A particle in a polyomino of 18 squares

· A B · · ·
· C D E F ·
· G H I J K
L M N O P ·
· · Q R · ·

A to R are unit squares. Bound the lowest eigenvalue λ of the continuum −∇² in the lettered region, with ψ = 0 on its walls. Is the five-point finite-difference eigenvalue a bound here?

Bounds are rounded outwards (lower ones down, upper ones up). Gaps and percentages come from the printed bounds.

Enlarging the region lowers λ, so the enclosing 6×5 box gives λ ≥ π²(1/36 + 1/25) ≥ 0.6689. Rounding it into a disc of the same area 18 also lowers it (Faber–Krahn), so λ ≥ 2.4048²π/18 ≥ 1.009. Along a wall-to-wall chord of length ℓ, the kinetic energy is at least π²/ℓ² per unit probability. Summed over the axis-parallel chords through a point, 1/ℓ² is 1/25 + 1/25 = 2/25 in H and N; 1/25 + 1/16 = 41/400 in D, G, I, M and O; 1/16 + 1/16 = 1/8 in C and E; 1/25 + 1/9 = 34/225 in J and P; 1/16 + 1/9 = 25/144 in F; 1/25 + 1/4 = 29/100 in B and Q; and no less in A, K, L and R. So λ ≥ 2π²/25 ≥ 0.7895.

The inscribed 4×3 rectangle CDEFGHIJMNOP gives λ ≤ 25π²/144 ≤ 1.714. A better trial state mixes the normalized ground states of three rectangles, each extended by zero: u₁ on CDEFGHIJMNOP (4×3, level 1.714), u₂ on ABCDGHMN (2×4, level 3.085) and u₃ on DEHINOQR (2×4, level 3.085). Where they overlap, (∫uᵢuⱼ, ∫∇uᵢ·∇uⱼ) is (0.534, 0.660) for u₁u₂; (0.756, 0.934) for u₁u₃; (0.240, −0.533) for u₂u₃. These are rounded to the safe side, and ψ = 5u₁ + 2u₂ + 2u₃ has ∫ψ² ≥ 60.72 and ∫|∇ψ|² ≤ 95.146, so λ ≤ 1.567.

Hersch's method gives each shared edge its own number p, and adds p∫ψ² over that edge to the energy on one side and −p∫ψ² on the other, which changes nothing in total. Each square then separates into intervals with these Robin coefficients at their ends (∞ at walls), and λ is at least the lowest square's level. The table gives each interval's two coefficients and its ground state, with rounded constants and coordinates measured within the square, and adds up the exact levels, each rounded down.

square | x ends: ground state | y ends: ground state | level ≥
A | (∞, −0.61): sin(1.04x) | (−0.93, ∞): sin(0.455(1−y)) | 1.082 + 0.207 = 1.289
B | (0.61, ∞): sin(1.88(1−x)) | (−1.66, ∞): sinh(1.50(1−y)) | 3.549 − 2.261 = 1.288
C | (∞, −0.64): sin(1.00x) | (−0.31, 0.93): sin(0.523(1−y) + 0.51) | 1.005 + 0.274 = 1.279
D | (0.64, 0.37): cos(0.958x − 0.59) | (−0.43, 1.66): sin(0.603(1−y) + 0.35) | 0.917 + 0.363 = 1.280
E | (−0.37, 0.65): sin(0.190(1−x) + 0.28) | (−0.54, ∞): sin(1.12(1−y)) | 0.036 + 1.259 = 1.295
F | (−0.65, ∞): sin(0.990(1−x)) | (−0.89, ∞): sin(0.568(1−y)) | 0.979 + 0.322 = 1.301
G | (∞, −0.7): sin(0.921x) | (0.16, 0.31): cos(0.669y − 0.23) | 0.847 + 0.447 = 1.294
H | (0.7, 0.03): cos(0.774x − 0.74) | (0.3, 0.43): cos(0.827y − 0.35) | 0.599 + 0.684 = 1.283
I | (−0.03, 0.71): cos(0.730x + 0.041) | (0.27, 0.54): cos(0.863y − 0.30) | 0.533 + 0.744 = 1.277
J | (−0.71, 2.94): sin(0.286(1−x) + 0.097) | (0.48, 0.89): cos(1.10y − 0.41) | 0.081 + 1.199 = 1.280
K | (−2.94, ∞): sinh(2.92(1−x)) | (∞, ∞): sin(πy) | −8.545 + 9.869 = 1.324
L | (∞, −2.94): sinh(2.92x) | (∞, ∞): sin(πy) | −8.545 + 9.869 = 1.324
M | (2.94, −1.09): sinh(0.925x + 0.33) | (∞, −0.16): sin(1.46y) | −0.856 + 2.136 = 1.280
N | (1.09, 0.01): cos(0.895x − 0.88) | (1.36, −0.3): sin(0.691y + 0.47) | 0.800 + 0.477 = 1.277
O | (−0.01, 1.04): cos(0.865x + 0.012) | (1.37, −0.27): sin(0.727y + 0.49) | 0.748 + 0.528 = 1.276
P | (−1.04, ∞): sinh(0.348(1−x)) | (∞, −0.48): sin(1.19y) | −0.121 + 1.407 = 1.286
Q | (∞, −0.01): sin(1.56x) | (∞, −1.36): sinh(1.08y) | 2.447 − 1.161 = 1.286
R | (0.01, ∞): sin(1.58(1−x)) | (∞, −1.37): sinh(1.09y) | 2.487 − 1.196 = 1.291

Hence λ ≥ 1.276, set by O. Subdividing tightens this. Each row below uses the optimal p on its grid for the lower bound, and Rayleigh–Ritz with piecewise biquadratic functions for the upper one. Graded parts grow as 1:3:5:… from both ends.

parts per side | numbers p | functions | lower | upper | gap/upper | time
1 | 25 | 51 | 1.282 | 1.377 | 6.9% | 8 ms
2 equal | 122 | 245 | 1.315 | 1.367 | 3.8% | 30 ms
4 equal | 532 | 1065 | 1.338 | 1.363 | 1.8% | 60 ms
8 equal | 2216 | 4433 | 1.349 | 1.361 | 0.88% | 0.2 s
8 graded | 2216 | 4433 | 1.3542 | 1.3598 | 0.41% | 0.2 s
16 graded | 9040 | 18081 | 1.3579 | 1.3596 | 0.13% | 1.4 s

The certificate's 1.276 closes 76% of the gap between Faber–Krahn's 1.009 and the upper bound 1.3596.

On a box, the five-point Laplacian always underestimates λ. On this region it gives, in floating point:

spacing | inner points | eigenvalue | verdict
1/2 | 51 | 1.4084 | too high
1/3 | 130 | 1.3923 | too high
1/4 | 245 | 1.3834 | too high
1/6 | 583 | 1.3743 | too high
1/8 | 1065 | 1.3699 | too high
1/12 | 2461 | 1.3658 | too high
1/16 | 4433 | 1.3639 | too high
1/24 | 10105 | 1.3621 | too high

So it is not a lower bound here.